A sum of squares for the Majorana–Hubbard model on a graph of six sites and seven bonds

The γᵢ are Hermitian, with γᵢγⱼ + γⱼγᵢ = 2δᵢⱼ, and act on 8 states, of both fermion parities. A string is a Hermitian product such as iγ₁γ₂, and squares to 1. Enclose the lowest eigenvalue E₀ of
  (a) H = iγ₁γ₂ + iγ₁γ₃ + iγ₂γ₄ − 2iγ₃γ₅ − 2iγ₃γ₆ − 2iγ₄γ₅ − 2iγ₄γ₆ − γ₃γ₄γ₅γ₆
  (b) H = iγ₁γ₂ + 2iγ₁γ₃ + 2iγ₂γ₄ + iγ₃γ₅ + iγ₃γ₆ + iγ₄γ₅ + 2iγ₄γ₆ − 2γ₃γ₄γ₅γ₆

Bounds are rounded outwards (lower ones down, upper ones up). Unless stated otherwise, percentages come from the rounded numbers as printed.

(a) Giving each term its own lowest eigenvalue, E₀ ≥ −12. The aim is to write the energy as a constant plus squares A†A, whose means cannot be negative. Take
  A₁ = 10 + 2iγ₁γ₃ − 6iγ₃γ₅ − 6iγ₃γ₆ − 3γ₃γ₄γ₅γ₆ + 6γ₃γ₄
    A₁†A₁ = 221 + 40iγ₁γ₃ − 120iγ₃γ₅ − 120iγ₃γ₆ − 60γ₃γ₄γ₅γ₆ + 24iγ₁γ₄ − 36iγ₄γ₆ − 108iγ₄γ₅
  A₂ = 6 + 5iγ₁γ₂ + 3iγ₂γ₄ + 2γ₂γ₃
    A₂†A₂ = 74 + 60iγ₁γ₂ + 36iγ₂γ₄ + 20iγ₁γ₃ + 12iγ₃γ₄
  A₃ = 8γ₄ + 2iγ₁ − 2iγ₂ + iγ₃ − iγ₅ − 7iγ₆
    A₃†A₃ = 123 − 32iγ₁γ₄ + 32iγ₂γ₄ − 16iγ₃γ₄ − 16iγ₄γ₅ − 112iγ₄γ₆
Let W = 4A₁†A₁ + 4A₂†A₂ + 3A₃†A₃, and compare it with the energy term by term:
operator | coefficient in W | in 240H
iγ₁γ₂ | 4·60 = 240 | 240
iγ₁γ₃ | 4·40 + 4·20 = 240 | 240
iγ₂γ₄ | 4·36 + 3·32 = 240 | 240
iγ₃γ₅ | 4·(−120) = −480 | −480
iγ₃γ₆ | 4·(−120) = −480 | −480
iγ₄γ₅ | 4·(−108) + 3·(−16) = −480 | −480
iγ₄γ₆ | 4·(−36) + 3·(−112) = −480 | −480
γ₃γ₄γ₅γ₆ | 4·(−60) = −240 | −240
iγ₁γ₄ | 4·24 + 3·(−32) = 0 | 0
iγ₃γ₄ | 4·12 + 3·(−16) = 0 | 0
1 | 4·221 + 4·74 + 3·123 = 1549 | 0
So 240H = W − 1549. As ⟨W⟩ ≥ 0, E₀ ≥ −1549/240 ≥ −6.4542.

For an upper bound, start from the state with iγ₁γ₂ = −1, iγ₃γ₅ = iγ₄γ₆ = 1. With c = cos θ and s = sin θ, U = exp(iθG/2) has U†PU = cP + i·sPG if P anticommutes with G. Apply U in turn for
  G = iγ₂γ₃, c₁ = 24/25, s₁ = 7/25
  G = iγ₂γ₆, c₂ = 24/25, s₂ = −7/25
Only products of the fixed strings have nonzero means in the starting state, so ⟨iγ₁γ₂⟩ = −c₁c₂ = −576/625, ⟨iγ₁γ₃⟩ = −s₁ = −7/25, ⟨iγ₂γ₄⟩ = s₂ = −7/25, ⟨iγ₃γ₅⟩ = c₁ = 24/25, ⟨iγ₃γ₆⟩ = ⟨iγ₄γ₅⟩ = 0, ⟨iγ₄γ₆⟩ = c₂ = 24/25, ⟨γ₃γ₄γ₅γ₆⟩ = c₁c₂ = 576/625. This gives ⟨H⟩ = −576/625 − 7/25 − 7/25 − 2·(24/25) − 2·(24/25) − 576/625 = −6.2432.

Hence −6.4542 ≤ E₀ ≤ −6.2432, a gap of 3.4% of the trial energy's depth below the spectrum's mean (at 0). Numerically (uncertified) E₀ ≈ −6.3246, so the lower bound has 61% of the slack. Of the unrounded lower bound's slack in the ground state, in shares rounded to add up, the squares in turn hold 27%, 52%, 21%.

(b) Term by term, E₀ ≥ −12. Take
  A₁ = 4 + 4iγ₁γ₂ + iγ₁γ₃ − γ₁γ₄
    A₁†A₁ = 34 + 32iγ₁γ₂ + 8iγ₁γ₃ + 8iγ₂γ₄ + 2iγ₃γ₄
  A₂ = γ₁ + (−3 + 4i)γ₂ + (−6 − 4i)γ₄ + (3 − 4i)γ₆
    A₂†A₂ = 103 + 8iγ₁γ₂ − 8iγ₁γ₄ − 8iγ₁γ₆ + 72iγ₂γ₄ + 72iγ₄γ₆
  A₃ = 9γ₃ + γ₄ + (1 + 4i)γ₆ − 6iγ₁ + 2iγ₅ − 3γ₃γ₅γ₆ − 7γ₄γ₅γ₆
    A₃†A₃ = 197 + 60iγ₃γ₆ + 108iγ₁γ₃ + 60iγ₃γ₅ − 4iγ₅γ₆ − 120γ₃γ₄γ₅γ₆ − 20iγ₄γ₆ + 12iγ₁γ₄ + 60iγ₄γ₅ + 12iγ₁γ₆
Let W = 3A₁†A₁ + 3A₂†A₂ + 2A₃†A₃:
operator | in W | in 120H
iγ₁γ₂ | 3·32 + 3·8 = 120 | 120
iγ₁γ₃ | 3·8 + 2·108 = 240 | 240
iγ₂γ₄ | 3·8 + 3·72 = 240 | 240
iγ₃γ₅ | 2·60 = 120 | 120
iγ₃γ₆ | 2·60 = 120 | 120
iγ₄γ₅ | 2·60 = 120 | 120
iγ₄γ₆ | 3·72 + 2·(−20) = 176 | 240
γ₃γ₄γ₅γ₆ | 2·(−120) = −240 | −240
iγ₃γ₄ | 3·2 = 6 | 0
iγ₁γ₄ | 3·(−8) + 2·12 = 0 | 0
iγ₁γ₆ | 3·(−8) + 2·12 = 0 | 0
iγ₅γ₆ | 2·(−4) = −8 | 0
1 | 3·34 + 3·103 + 2·197 = 805 | 0
So 120H = W − 805 + 64iγ₄γ₆ − 6iγ₃γ₄ + 8iγ₅γ₆. As ⟨W⟩ ≥ 0 and no string's mean exceeds 1 in size, E₀ ≥ (−805 − 64 − 6 − 8)/120 = −883/120 ≥ −7.3584.

For an upper bound, start from the state with iγ₁γ₂ = iγ₃γ₅ = iγ₄γ₆ = −1. Apply U in turn for
  G = iγ₂γ₃, c₁ = 15/17, s₁ = 8/17
  G = iγ₂γ₆, c₂ = 12/13, s₂ = 5/13
Then ⟨iγ₁γ₂⟩ = −c₁c₂ = −180/221, ⟨iγ₁γ₃⟩ = −s₁ = −8/17, ⟨iγ₂γ₄⟩ = −s₂ = −5/13, ⟨iγ₃γ₅⟩ = −c₁ = −15/17, ⟨iγ₃γ₆⟩ = ⟨iγ₄γ₅⟩ = 0, ⟨iγ₄γ₆⟩ = −c₂ = −12/13, ⟨γ₃γ₄γ₅γ₆⟩ = c₁c₂ = 180/221. This gives ⟨H⟩ = −180/221 + 2·(−8/17) + 2·(−5/13) − 15/17 + 2·(−12/13) − 2·(180/221) = −117/17 ≤ −6.8823.

Hence −7.3584 ≤ E₀ ≤ −6.8823, a gap of 6.9% of the trial energy's depth below the spectrum's mean (at 0). Numerically E₀ ≈ −6.9625, so the lower bound has 83% of the slack. The squares hold 9%, 21%, 32%, and the leftover terms 38%.